Cutting planes from counting electrons and coupling spins: 6 electrons in 6 orbitals of BeC at 2.60 Å

BeC, with its nuclei 2.60 Å apart along z. We keep 6 electrons in 6 localized ROHF/cc-pVDZ orbitals of the quintet, and freeze the other 4. Filled in the mean field: 1 = σ(Be–C). Half filled: 2 = σ′(Be–C), 3 = s(Be), 4 = px(C), 5 = py(C). Empty: 6 = σ*(Be–C).

H = Σ h_pq E_pq + ½ Σ (pq|rs)(E_pq E_rs − δ_qr E_ps), where E_pq = a_p†a_q + b_p†b_q, and a and b annihilate up and down electrons. Our bounds are for this finite model, defined by these rounded integrals, with h_pq = h_qp, (pq|rs) = (qp|rs) = (rs|pq) and all others zero. Repulsion integrals under 3 were replaced by their mean field. All energies are in millihartree.
h11 = −2618, h22 = −2095, h33 = −1283, h44 = −2246, h55 = −2246, h66 = −1813, h12 = 113, h13 = 94, h16 = 240, h23 = −81, h26 = 345, h36 = −169
(11|11) = 525, (11|22) = 431, (11|33) = 179, (11|44) = 502, (11|55) = 502, (11|66) = 404, (22|22) = 419, (22|33) = 206, (22|44) = 409, (22|55) = 409, (22|66) = 374, (33|33) = 412, (33|44) = 165, (33|55) = 165, (33|66) = 264, (44|44) = 527, (44|55) = 475, (44|66) = 369, (55|55) = 527, (55|66) = 369, (66|66) = 397
(12|12) = 87, (13|13) = 5, (14|14) = 99, (15|15) = 99, (16|16) = 63, (23|23) = 7, (24|24) = 26, (25|25) = 26, (26|26) = 105, (36|36) = 27, (45|45) = 26, (46|46) = 16, (56|56) = 16
(11|12) = −21, (11|13) = −32, (11|16) = −83, (11|23) = 9, (11|26) = −109, (11|36) = 43, (22|12) = −32, (22|13) = −16, (22|16) = −19, (22|23) = 13, (22|26) = −71, (22|36) = 34, (33|12) = 36, (33|13) = 15, (33|16) = 10, (33|23) = −14, (33|26) = 68, (33|36) = −37, (44|12) = −48, (44|13) = −31, (44|16) = −68, (44|23) = 8, (44|26) = −112, (44|36) = 37, (55|12) = −48, (55|13) = −31, (55|16) = −68, (55|23) = 8, (55|26) = −112, (55|36) = 37, (66|12) = 26, (66|13) = −11, (66|16) = −47, (66|23) = 9, (66|26) = −25, (66|36) = 31
(12|13) = 5, (12|16) = −27, (12|26) = 58, (12|36) = 8, (13|16) = 13, (13|26) = 19, (13|36) = −3, (14|24) = −23, (14|34) = −9, (14|46) = −17, (15|25) = −23, (15|35) = −9, (15|56) = −17, (16|23) = 5, (16|26) = 32, (16|36) = −8, (23|26) = 5, (23|36) = 13, (24|46) = −7, (25|56) = −7, (26|36) = −6, (34|46) = 3, (35|56) = 3

How far can a lower bound on the energy E of the lowest quintet be raised by linear inequalities that can be derived by hand, with no new matrix conditions? The variational 2-RDM (two-electron reduced density matrix) lower bound, or bootstrap, is a semidefinite program. Its unknowns are the one- and two-body moments (expectation values), and it minimizes ⟨H⟩ under conditions that the true state meets. The moments that it finds, the minimizer, need not be those of any state. They can be taken real, and averaged over spin rotations and the changes of orbitals' signs that leave H unchanged. For an open shell, averaging over rotations makes the program smaller but the bound weaker. We start with the sum rules ⟨N⟩ = 6, ⟨E_pq N⟩ = 6⟨E_pq⟩ and ⟨S²⟩ = 6, and with ⟨O†O⟩ ≥ 0 for every O that removes two electrons (the P condition), adds two (Q) or moves one (G). At each step we try several further conditions, and keep the cheapest that gains at least three quarters as much as the best.

For orbital 1, say, n1 = E11, m1 = 2 − n1, q1 = n1 − 1, S1 is its spin, and z1, s1 and d1 project on zero, single and double occupation. A configuration lists the number of electrons in each orbital. The upper bound comes from a truncated configuration-interaction (CI) trial state, here CI in the configurations 211110, 111111, 011112, 102111, 101112 and 112110, at −7914.976. Its main configurations, with their weights rounded down, are 211110 96.7%, 111111 2.0%, 011112 0.46%, 102111 0.34%, 101112 0.25%, 112110 0.15%. We build several such states with the help of full CI, which is affordable here, and pick one with a small error. Full CI also guides the search, by showing how much is left to gain. Numbers are computed in floating point unless they are called proved. Proved bounds are rounded outwards. Unproved energies and gains can be off by 1 in their last digit, as we round them so that they add up. Working uses the printed numbers, an expectation value given without working uses the unrounded moments, and a 0 may be a small number rounded.

Step 1. P, Q and G give −7931.886, which leaves a gap of 16.910. We show a few of the moments, rounded, in units of 10⁻³. We mostly pick ones that differ a lot from the trial state's, or that a test below depends on.
moment | meaning | trial state | minimizer
m1 | holes in σ(Be–C) | 37 | 99
n6 | electrons in σ*(Be–C) | 38 | 94
z1 | σ(Be–C) empty | 5 | 39
q2n6 | excess electrons in σ′(Be–C) times electrons in σ*(Be–C) | −9 | −6
S1·S4 | spin correlation of σ(Be–C) and px(C) | 7 | 21
E61 | an electron from σ(Be–C) to σ*(Be–C) | 27 | 30
E62² | a pair from σ′(Be–C) to σ*(Be–C) | 0 | −45
Against the trial state, the minimizer changes the terms of H that move no electrons by +31.58. Among the others, it saves most on moving an electron from σ(Be–C) to σ*(Be–C) (−10.42), then an electron from σ′(Be–C) to σ*(Be–C) (−7.65), then a pair from σ(Be–C) to σ*(Be–C) (−7.57).

To find the numbered tests, we scan thousands of simple inequalities at the minimizer, and pick a few that it breaks, favouring short ones with a large estimated gain.

(1) An orbital that is empty or doubly occupied acts as a spin ½ (Anderson's pseudospin), which adding a pair flips. W = ¼[(n2 − 1)(n6 − 1) − (E26² + E62²)] is a product of the pseudospins of σ′(Be–C) and σ*(Be–C). It is ¼ or −¾ if neither is singly occupied, and otherwise 0. So W ≤ ¼(1 − s2).
⟨¼(1 − s2) − W⟩ = ⟨¼ + ¼ q2 − ¼ s2 − ¼ q2n6 + ½ E62²⟩ = 250 + ¼(12) − ¼(962) − ¼(−6) + ½(−45) = −8.5, which is impossible. The trial state gives 2.1. Mixing in 8.5/10.6 ≈ 80% of the trial state would repair it, so alone it can close at most that much of the gap.

(2) While σ(Be–C) holds one electron, the other orbitals have spin 3/2 or 5/2, to make 2 in all. Then S1·S = ½(S² + S1² − (S − S1)²) is 3/2 or −1. So S1·S ≤ (3/2) s1.
⟨S1·S⟩ = ⟨¾ s1 + S1·S2 + S1·S3 + S1·S4 + S1·S5 + S1·S6⟩ = ¾(20) + (−10) + 17 + 21 + 21 + 4 = 68
⟨(3/2) s1 − S1·S⟩ = (3/2)(20) − 68 = −38, which is impossible. The trial state gives 0.9.

(3) The spin of py(C) can couple to σ(Be–C) only while that holds one electron, and S1·S5 is −¾ in a singlet and ¼ in a triplet. So S1·S5 ≤ ¼ s1.
⟨¼ s1 − S1·S5⟩ = ¼(20) − 21 = −16, which is impossible. The trial state gives 0.4.

A condition's cost is its number of Lagrange multipliers: one for an equation or inequality, and r(r + 1)/2 for each spin block with r rows, which makes 2034 for P, Q and G. Its gain is the rise in the bound when we add it and solve again.
condition | cost | gain
(1) alone | 1 | 0.373
(2) alone | 1 | 1.242
(3) alone | 1 | 1.308
(2) for every choice of orbitals | 6 | 4.102
(1) for every choice of orbitals | 30 | 0.428
(3) for every choice of orbitals | 30 | 3.020
We keep (2) for every choice of orbitals, and the gap falls to 12.808.

Step 2. The unit is now 10⁻⁴.
moment | meaning | trial state | minimizer
m1 | holes in σ(Be–C) | 368 | 922
m1q3 | holes in σ(Be–C) times excess electrons in s(Be) | 50 | −196
q3n6 | excess electrons in s(Be) times electrons in σ*(Be–C) | 34 | −244
S2·S4 | spin correlation of σ′(Be–C) and px(C) | 2348 | 2441
E61 | an electron from σ(Be–C) to σ*(Be–C) | 269 | 430

(4) W = ¼[(n1 − 1)(n3 − 1) − (E13² + E31²)] is a product of the pseudospins of σ(Be–C) and s(Be). It is ¼ or −¾ if neither is singly occupied, and otherwise 0. So W ≤ ¼(1 − s3).
⟨¼(1 − s3) − W⟩ = ⟨¼ − ¼ q3 − ¼ s3 + ¼ m1q3 + ½ E31²⟩ = 2500 − ¼(257) − ¼(9727) + ¼(−196) + ½(−24) = −57, which is impossible. The trial state gives 12.6. So alone it can close at most 57/69.6 ≈ 82% of the gap.

(5) X = q2 + q3 + n6, the electrons in σ′(Be–C), s(Be) and σ*(Be–C) less 2, takes integer values, so X² ≥ X.
⟨X⟩ = ⟨q2 + q3 + n6⟩ = 67 + 257 + 831 = 1155
⟨X²⟩ = ⟨2 + n6 − s2 − s3 + 2 d6 + 2 q2q3 + 2 q2n6 + 2 q3n6⟩ = 20000 + 831 − 9830 − 9727 + 2(263) + 2(−44) + 2(−95) + 2(−244) = 1034
⟨½X(X − 1)⟩ = ½(1034) − ½(1155) = −60.5, which is impossible. The trial state gives 46. So alone it can close at most 60.5/106.5 ≈ 57% of the gap.

(6) Let T = S4 + S5, the spin of px(C) and py(C), and R = S − T. They must couple to spin 2, so T·S = ½(S² + T² − R²) is 0 if T² = 0, and otherwise has these ranges: T² = ¾, −1 to 3/2; T² = 2, −2 to 3. So 3 + 6 T² − 5 T·S ≥ 0.
⟨T²⟩ = ⟨¾ s4 + ¾ s5 + 2 S4·S5⟩ = ¾(9881) + ¾(9881) + 2(2343) = 19507.5
⟨T·R⟩ = ⟨S1·S4 + S2·S4 + S3·S4 + S4·S6 + S1·S5 + S2·S5 + S3·S5 + S5·S6⟩ = 153 + 2441 + 2397 + 77 + 153 + 2441 + 2397 + 77 = 10136
With T·S = T² + T·R, ⟨3 + 6 T² − 5 T·S⟩ = ⟨3 + T² − 5 T·R⟩ = 30000 + 19507.5 − 5(10136) = −1172.5, which is impossible. The trial state gives 574. So alone it can close at most 1172.5/1746.5 ≈ 67% of the gap.

A triangle inequality says that the probabilities of an occupation pattern on three spin orbitals and of its opposite have a nonnegative sum.
condition | cost | gain
(4) alone | 1 | 0.290
(5) alone | 1 | 0.041
(6) alone | 1 | 0.062
(3) alone | 1 | 0.001
(4), (5) and (6) | 3 | 0.347
(6) for every choice of orbitals | 15 | 0.297
(5) for every choice of orbitals | 20 | 0.041
(4) for every choice of orbitals | 30 | 0.567
(3) for every choice of orbitals | 30 | 0.139
all triangle inequalities | 440 | 0.766
The last addition has cut the gain of (3) from 1.308 to 0.001. We keep all triangle inequalities, and the gap falls to 12.042.

Step 3.
moment | meaning | trial state | minimizer
m1 | holes in σ(Be–C) | 368 | 898
n6 | electrons in σ*(Be–C) | 378 | 814
S1·S4 | spin correlation of σ(Be–C) and px(C) | 66 | 178
S1·S5 | spin correlation of σ(Be–C) and py(C) | 66 | 178
E61 | an electron from σ(Be–C) to σ*(Be–C) | 269 | 452

(7) Let T = S1 + S2, the spin of σ(Be–C) and σ′(Be–C), and R = S − T. They must couple to spin 2, so T·S = ½(S² + T² − R²) is 0 if T² = 0, and otherwise has these ranges: T² = ¾, −1 to 3/2; T² = 2, −2 to 3. So 3 + 6 T² − 5 T·S ≥ 0.
⟨T²⟩ = ⟨¾ s1 + ¾ s2 + 2 S1·S2⟩ = ¾(529) + ¾(9718) + 2(−86) ≈ 7513
⟨T·R⟩ = ⟨S1·S3 + S1·S4 + S1·S5 + S1·S6 + S2·S3 + S2·S4 + S2·S5 + S2·S6⟩ = 41 + 178 + 178 + 85 + 2364 + 2446 + 2446 + (−13) = 7725
With T·S = T² + T·R, ⟨3 + 6 T² − 5 T·S⟩ = ⟨3 + T² − 5 T·R⟩ = 30000 + 7513 − 5(7725) = −1112, which is impossible. The trial state gives 1114. So alone it can close at most 1112/2226 ≈ 50% of the gap.

(8) The spin of px(C) can couple to σ(Be–C) only while that holds one electron. So S1·S4 ≤ ¼ s1.
⟨¼ s1 − S1·S4⟩ = ¼(529) − 178 ≈ −46, which is impossible. The trial state gives 3.5.

condition | cost | gain
(7) alone | 1 | 0.280
(8) alone | 1 | 0.133
(4), (5) and (6) | 3 | 0.125
(7) for every choice of orbitals | 15 | 0.339
(8) for every choice of orbitals | 30 | 0.285
(4) for every choice of orbitals | 30 | 0.405
We keep (7) for every choice of orbitals, and the gap falls to 11.703.

One more scan finds no promising inequality that differs much from the earlier tests, so we stop.

Erdahl's T1 condition is ⟨O†O + OO†⟩ ≥ 0 for any sum O of products of three annihilators. The three-body terms cancel. T2 is like T1, but for products of a creator followed by two annihilators. T2′ extends T2 by letting each of its two squares add its own single annihilators, on any of the same orbitals, to O.
These three additions cost 461, and close 31% of the gap. Leaving out each addition in turn would lose 0.832, 0.808 and 0.339. For comparison, P, Q and G would leave 4.448 with all of T1 at a cost of 2695, or 3.228 with all of T2′ at a cost of 30201. On top of all of T2′, our inequalities would still gain 0.224, so it doesn't imply them all.

For the member of the multiplet with Sz = S, which S₊ annihilates, instead of the average over rotations, P, Q and G alone would cost 5772 and leave an energy gap of 2.275.

For the conditions that we kept, the Lagrange multipliers write H as a constant plus terms with nonnegative expectation values (a sum-of-squares certificate, too long to print). Rounding them and the trial state, checking in exact arithmetic and rounding the result outwards proves −7926.679 ≤ E ≤ −7914.975.
Evaluating the certificate in the trial state shows where the remaining gap is, rounded so as to add up: 0.903 in P, 3.470 in Q, 5.945 in G, 0.645 in (2) for every choice of orbitals, 0.116 in all triangle inequalities and 0.624 in (7) for every choice of orbitals. Full CI gives −7917.251, so 2.275 of the gap is the trial state's own error.